Heat-bath dynamics of the paths of a 4-state Markov chain

A doubly infinite sequence of the letters a, b, c, d is a stationary Markov chain, whose transition matrix is [[2,0,1,1], [2,1,0,1], [1,0,1,2], [0,3,1,0]]/4. At rate 1 each site is redrawn given all the others. Bound the generator's gap Δ in equilibrium.

All bounds are rounded outwards (lower ones down, upper ones up). The percentage width comes from the printed bounds, as does the percentage after “at least”, which is rounded down.

Minus the generator is H = Σhᵢ, with projectors hᵢ = 1 − (conditional average over site i). In each context, with a dot for that site, the odds of a:b:c:d are
4:0:1:0 in a·a
2:0:1:1 in a·c
1:0:1:0 in a·d
2:1:0:0 in b·a b·d
0:1:0:3 in b·b
2:0:0:1 in b·c
2:0:1:0 in c·a
1:0:1:2 in c·c
1:0:2:0 in c·d
0:6:1:0 in d·a
0:3:2:0 in d·d
Elsewhere its value is forced.
The moves connect all fillings of 4 or more sites, so only constants are invariant.

Path coupling gives Δ ≥ κ if a one-site difference between two copies always heals faster, by κ, than it spreads. The same update rule extends to forbidden configurations, so the copies may pass through those. The difference heals at rate 1, and spreads at the total variation by which it shifts a neighbour's law. When the site beyond is a, b, c, d, that is:
difference | left | right | worst total
a/b | 1, 3/4, 1, 1/7 | 1/3, 1/4, 1/4, 1/2 | 3/2
a/c | 3/10, 1/3, 1/2, 6/7 | 2/15, 0, 1/4, 1/6 | 31/28
a/d | 3/10, 0, 1/3, 9/35 | 6/7, 1, 3/4, 3/5 | 4/3
b/c | 3/4, 2/3, 1/2, 1 | 1/3, 1/4, 5/12, 2/3 | 5/3
b/d | 1, 3/4, 1, 2/5 | 2/3, 3/4, 1, 2/3 | 2
c/d | 1/4, 1/3, 1/2, 3/5 | 6/7, 1, 3/4, 3/5 | 8/5
So κ = 1 − 2 = −1, which fails.

On 2 free sites (in parentheses) between fixed ones, the slowest blocks of H are
a(aa,ac,ca,cc,db,dc)a: [[168,−84,−84,0,0,0], [−336,546,0,−105,0,−105], [−336,0,476,−140,0,0], [0,−210,−280,595,0,−105], [0,0,0,0,60,−60], [0,−210,0,−105,−360,675]]/420, characteristic polynomial x(x − 2)(525x⁴ − 2100x³ + 2704x² − 1208x + 85), eigenvalues 0, 0.0858, 0.883, 1.12, 1.91, …
b(ad,bb,bd,db)b: [[4,0,−4,0], [0,18,−9,−9], [−8,−3,11,0], [0,−3,0,3]]/12, characteristic polynomial x(x − 1)(48x² − 96x + 13), eigenvalues 0, (12 − √105)/12, 1, (12 + √105)/12
c(aa,ac,ca,cc,db,dc)a: [[224,−84,−140,0,0,0], [−336,651,0,−105,0,−210], [−280,0,420,−140,0,0], [0,−105,−280,595,0,−210], [0,0,0,0,60,−60], [0,−105,0,−105,−360,570]]/420, characteristic polynomial x(x − 2)(630x⁴ − 2520x³ + 3265x² − 1490x + 121), eigenvalues 0, 0.102, 0.891, 1.11, 1.90, …

The transfer matrix on a, b, c, d is [[2,0,1,1], [2,1,0,1], [1,0,1,2], [0,3,1,0]]/4. From (x − 1)(64x³ − 4x + 3) = 0 its top eigenvalue is 1, with left vector (7, 5, 4, 5) and right (1, 1, 1, 1). So P(aa) = 1/6, P(ac) = 1/12, P(ad) = 1/12, P(ba) = 5/42, P(bb) = 5/84, P(bd) = 5/84, P(ca) = 1/21, P(cc) = 1/21, P(cd) = 2/21, P(db) = 5/28, P(dc) = 5/84.

Upper bounds. A test function Σₓe^(ikx)uₓ gives Δ ≤ f/S, its Dirichlet form over its variance, per site. Below, [w] is 1 where the string w occurs and 0 elsewhere. For u = [d] at k = π, f sums probability × rate × |change|² over one direction of each move that contributes: a(d→a)c 1/48 × 1/2 × 1; a(d→c)c 1/48 × 1/4 × 1; b(d→a)c 5/336 × 2/3 × 1; b(d→b)b 5/112 × 1/4 × 1; c(d→a)c 1/42 × 1/4 × 1; c(d→c)c 1/42 × 1/4 × 1. S is the Fourier sum of the covariances at all distances. The best few distinct bounds from each length of string, with k the best multiple of π/2 or π/3 for each u:
u | mean | covariance at distance 0, 1, … | k | S | f | Δ ≤
[d] | 5/21 | 80/441, −25/441, 125/7056 | π | 440/1197 | 7/144 | 0.133
[a] − [d] | 2/21 | 248/441, 131/1764, −127/7056 | π/3 | 0.704 | 1129/5040 | 0.319
[b] − [d] | 0 | 10/21, −5/28, 5/112 | π | 410/399 | 0.142 | 0.139
[c] − [d] | −1/21 | 188/441, −193/1764, 61/882 | π | 116/133 | 0.179 | 0.206
[cd] | 2/21 | 38/441, −4/441, 5/1764 | π | 50/399 | 59/1008 | 0.468
[db] | 5/28 | 115/784, −25/784, 5/3136 | π | 495/2128 | 131/3136 | 0.180
Optimizing u on 2, 3, 4, 5 sites (7, 19, 52, 142 parameters, 0.07 s) gives Δ ≤ 0.0661, 0.0478, 0.0447, 0.0439 at k = π.

Lower bounds. Let εₘ be the least nonzero level of m consecutive terms with the worst fixed boundary. Terms more than 1 apart commute, so their products are ≥ 0, and ‖h‖ ≤ 1. Squaring the block and adding its translates, as Knabe did, then gives Δ ≥ (mεₘ − 1)/(m − 1), which no length below makes positive. More flexibly, a semidefinite program makes Σᵢⱼhᵢhⱼ/(m − |i − j|) − γΣhᵢ/m + Y⊗1 − 1⊗Y ≥ 0 on the block, where Y acts on the excited states of m − 1 terms, within each class of strings that they connect. Over all translates Y cancels and only distant products are missing, so H² ≥ γH and Δ ≥ γ.
m | largest matrix | εₘ ≥ | that boundary | unknowns in Y | γ | seconds
2 | 7 | 0.0857 | a…a | 16 | fails (≈ −0.61) | 0.04
3 | 19 | 0.0405 | c…a | 180 | fails (≈ −0.028) | 0.07
4 | 51 | 0.0125 | a…b | 1535 | 0.0233 | 1
5 | 139 | 0.0189 | a…b | – | not run | 0.09

What mattered at m = 4. Each version of that inequality is limited by a worst block state (uncertified), whose products at distance 0, 1, … add up to about the best γ, in units of its energy. With Y = 0 it has 12, 24, 37, 27% of its energy on successive terms, whereas Y forces equal shares.
version | % of its energy in the leading contexts | products by distance | γ
Y = 0 | b·b: 53, d·d: 13, a·c: 13, d·a: 9, the rest: 12 | 1.000, −1.326, 0.028, ≈0 | none
no products beyond distance 1 | b·b: 29, d·a: 26, a·c: 11, c·d: 11, the rest: 23 | 1.000, −1.170 | none
full | d·a: 26, a·c: 18, c·c: 16, b·b: 16, the rest: 24 | 1.0000, −1.0598, 0.0747, 0.0084 | 0.0233

So 0.0233 ≤ Δ ≤ 0.0439, a width of 47% of the upper bound. The level ε₅ ≤ 0.0190, with 3, 17, 31, 33, 16% of its energy on successive terms, lies at least 18% below Δ: the ends put it inside the bulk gap.